Ground-state phase diagram of the hard-core lattice gas on the fcc lattice

The infinite fcc lattice consists of the integer points (x, y, z) with x + y + z even, with metric R² = x² + y² + z². Each site has an occupation n = 0 or 1, and H = Σ V nᵢnⱼ − Σ μ nᵢ, counting each pair once, with couplings labelled by symmetry class. No two particles may form a pair of class 1.

class | R² | example | pairs per site
1 | 2 | (0,0,0) to (1,1,0) | 6
2 | 4 | (0,0,0) to (2,0,0) | 3
4 | 8 | (0,0,0) to (2,2,0) | 6

Bound the ground-state energy per site, E₀, for all real V₂, V₄ and μ.

With spatial averages θ = ⟨n⟩ and P = ⟨nᵢnⱼ⟩, the energy per site is E = −μθ + 3V₂P₂ + 6V₄P₄. An inequality that holds in every state of a small cluster can be averaged over all the cluster's symmetry images. That makes it a linear constraint on these moments in any configuration, periodic or not. Below, a, b, c, … are the values on a cluster's sites, in order, and brackets give the classes of their pairs.

On the pair a (0,0,0), b (2,2,0) [in class 4], L₁ = ⟨b(1−a)⟩ = θ − P₄ ≥ 0.
On the right triangle a (0,0,0), b (2,0,0), c (0,2,0) [ab, ac in class 2; bc in 4], the integer N = b+c−a has ⟨N⟩ = θ and ⟨N²⟩ = 3θ − 4P₂ + 2P₄, so N(N−1) ≥ 0 gives L₂ = θ − 2P₂ + P₄ ≥ 0.
On the tetrahedron a (0,0,0), b (2,0,0), c (0,2,0), d (0,0,2) [ab, ac, ad in 2; bc, bd, cd in 4], N = b+c+d−a has ⟨N⟩ = 2θ and ⟨N²⟩ = 4θ − 6P₂ + 6P₄, so N(N−1) ≥ 0 gives L₃ = θ − 3P₂ + 3P₄ ≥ 0.
On the regular octahedron a (1,0,−1), b (1,−1,0), c (0,0,0), d (2,0,0), e (1,1,0), f (1,0,1) [ab, ac, ad, ae, bc, bd, bf, ce, cf, de, df, ef excluded; af, be, cd in 2], N = a+b+c+d+e+f has ⟨N⟩ = 6θ and ⟨N²⟩ = 6θ + 6P₂, so (N−1)(N−2) ≥ 0 gives L₄ = 1 − 6θ + 3P₂ ≥ 0.
On a (0,0,0), b (2,0,0), c (1,1,0), d (3,1,0), e (1,0,1), f (3,0,1), g (0,1,1), k (2,1,1), l (1,2,1), m (1,1,2), o (0,2,2), add these lines, whose means follow the arrows:
  3(d + f) − 3(a + b) − 4(l + m + o) − 7(c + e + g + k) → −40θ
  10(cm + el) + 7gk + 3ab − 3(cd + ef) → 24P₂
  −6(dm + fl) → −12P₄
  4(co + eo + ko) + 3(ak + bg) − 3(cf + de) − 6(dl + fm) → 0, in a further class 3, with R² = 6
  3(ad + af) − 3(dg + fg) → 0, in a further class 5, with R² = 10
Over 59 allowed states the least sum is −7, so L₅ = 7 − 40θ + 24P₂ − 12P₄ ≥ 0.
On a (1,0,−1), b (0,1,−1), c (0,0,0), d (2,0,0), e (1,1,0), f (0,2,0), g (2,2,0), k (1,0,1), l (0,1,1), m (2,1,1), o (1,2,1), p (0,0,2), r (1,1,2), add:
  3(a + b) − (d + f) − 2(g + m + o) − 3(c + p) − 5(e + k + l + r) → −28θ
  8(ko + lm) + 5er + 3cp + dg + fg − 3(ak + bl) → 20P₂
  −6(ao + bm) → −12P₄
  3(cr + ep) + 2(gk + gl + gr) + dl + do + dr + fk + fm + fr − 3(al + bk) − 6(am + bo) → 0, in class 3
  3(ap + bp) − 3(ar + br) → 0, in class 5
Over 129 allowed states the least sum is −5, so L₆ = 5 − 28θ + 20P₂ − 12P₄ ≥ 0.
On a (0,0,0), b (2,0,0), c (1,1,0), d (0,2,0), e (2,2,0), f (1,0,1), g (0,1,1), k (2,1,1), l (1,2,1), m (0,0,2), o (2,0,2), p (1,1,2), r (0,2,2), s (2,2,2), add:
  −(a + b + c + d + e + f + g + k + l + m + o + p + r + s) → −14θ
  ab + ad + am + be + bo + de + dr + es + mo + mr + os + rs → 12P₂
  ae + ao + ar + bd + bm + bs + dm + ds + eo + er + ms + or → 12P₄
Over 355 allowed states the least sum is −2, so L₇ = 1 − 7θ + 6P₂ + 6P₄ ≥ 0.

These, with the obvious P₂ ≥ 0 and P₄ ≥ 0, enclose a polytope with 7 vertices. As E is linear, its least value at a vertex bounds E₀ from below.

vertex | k with Lₖ = 0 | θ | P₂ | P₄ | E
I | 1, 2, 3 | 0 | 0 | 0 | 0
II | 1, 2, 5, 6 | 1/4 | 1/4 | 1/4 | (3V₂ + 6V₄ − μ)/4
III | 2, 3, 4, 5 | 1/4 | 1/6 | 1/12 | (2V₂ + 2V₄ − μ)/4
IV | 3, 4, 7 | 1/5 | 1/15 | 0 | (V₂ − μ)/5
V | 4, 5, 6, 7 | 1/6 | 0 | 1/36 | (V₄ − μ)/6
VI | 7 | 1/7 | 0 | 0 | −μ/7
VII | 1, 6 | 1/8 | 0 | 1/8 | (6V₄ − μ)/8

Periodic structures realize these:
I: the empty lattice.
II: particles only at (0,0,0), with periods (2,0,0), (0,2,0), (0,0,2) (4-site cell, L1₂ order).
III: particles only where 2x + z ≡ 0 mod 4 (4-site cell, D0₂₂ order).
IV: particles only where 2x + z ≡ 0 mod 5 (5-site cell, D1ₐ order).
V: particles only where 3x + 5y − z ≡ 0 mod 12 (6-site cell, space group C2/m).
VI: particles only where 3x − 2y − z ≡ 0 mod 7 (7-site cell, space group R-3).
VII: particles only at (0,0,0), with periods (2,2,0), (2,0,2), (0,2,2) (8-site cell, space group Fm-3m).

As all 7 are realized, the bound is always exact. A realized vertex is a ground state wherever no adjacent vertex (in brackets) is lower:
I: 3V₂ + 6V₄ ≥ μ (II), 2V₂ + 2V₄ ≥ μ (III), V₂ ≥ μ (IV), μ ≤ 0 (VI), 6V₄ ≥ μ (VII).
II: μ ≥ 3V₂ + 6V₄ (I), V₂ + 4V₄ ≤ 0 (III), μ ≥ 9V₂ + 16V₄ (V), μ ≥ 6V₂ + 6V₄ (VII).
III: μ ≥ 2V₂ + 2V₄ (I), V₂ + 4V₄ ≥ 0 (II), μ ≥ 6V₂ + 10V₄ (IV), μ ≥ 6V₂ + 4V₄ (V).
IV: μ ≥ V₂ (I), 6V₂ + 10V₄ ≥ μ (III), 5V₄ + μ ≥ 6V₂ (V), 2μ ≥ 7V₂ (VI).
V: 9V₂ + 16V₄ ≥ μ (II), 6V₂ + 4V₄ ≥ μ (III), 6V₂ ≥ 5V₄ + μ (IV), μ ≥ 7V₄ (VI), 14V₄ + μ ≥ 0 (VII).
VI: μ ≥ 0 (I), 7V₂ ≥ 2μ (IV), 7V₄ ≥ μ (V).
VII: μ ≥ 6V₄ (I), 6V₂ + 6V₄ ≥ μ (II), 14V₄ + μ ≤ 0 (V).

The last table starts from the box in which each moment has its own range, and admits the Lₖ by cluster size. It counts the region's vertices and those that a structure realizes. The searches whose results were kept took 0.5 s, with candidate clusters and inequalities already listed.

inequalities | vertices | realized | relative volume
none | 8 | 1 | 597
up to 2 sites | 6 | 1 | 299
up to 3 sites | 5 | 1 | 149
up to 4 sites | 6 | 1 | 144
up to 6 sites | 6 | 3 | 1.47
up to 11 sites | 7 | 5 | 1.04
up to 13 sites | 7 | 6 | 1.004
up to 14 sites | 7 | 7 | 1.000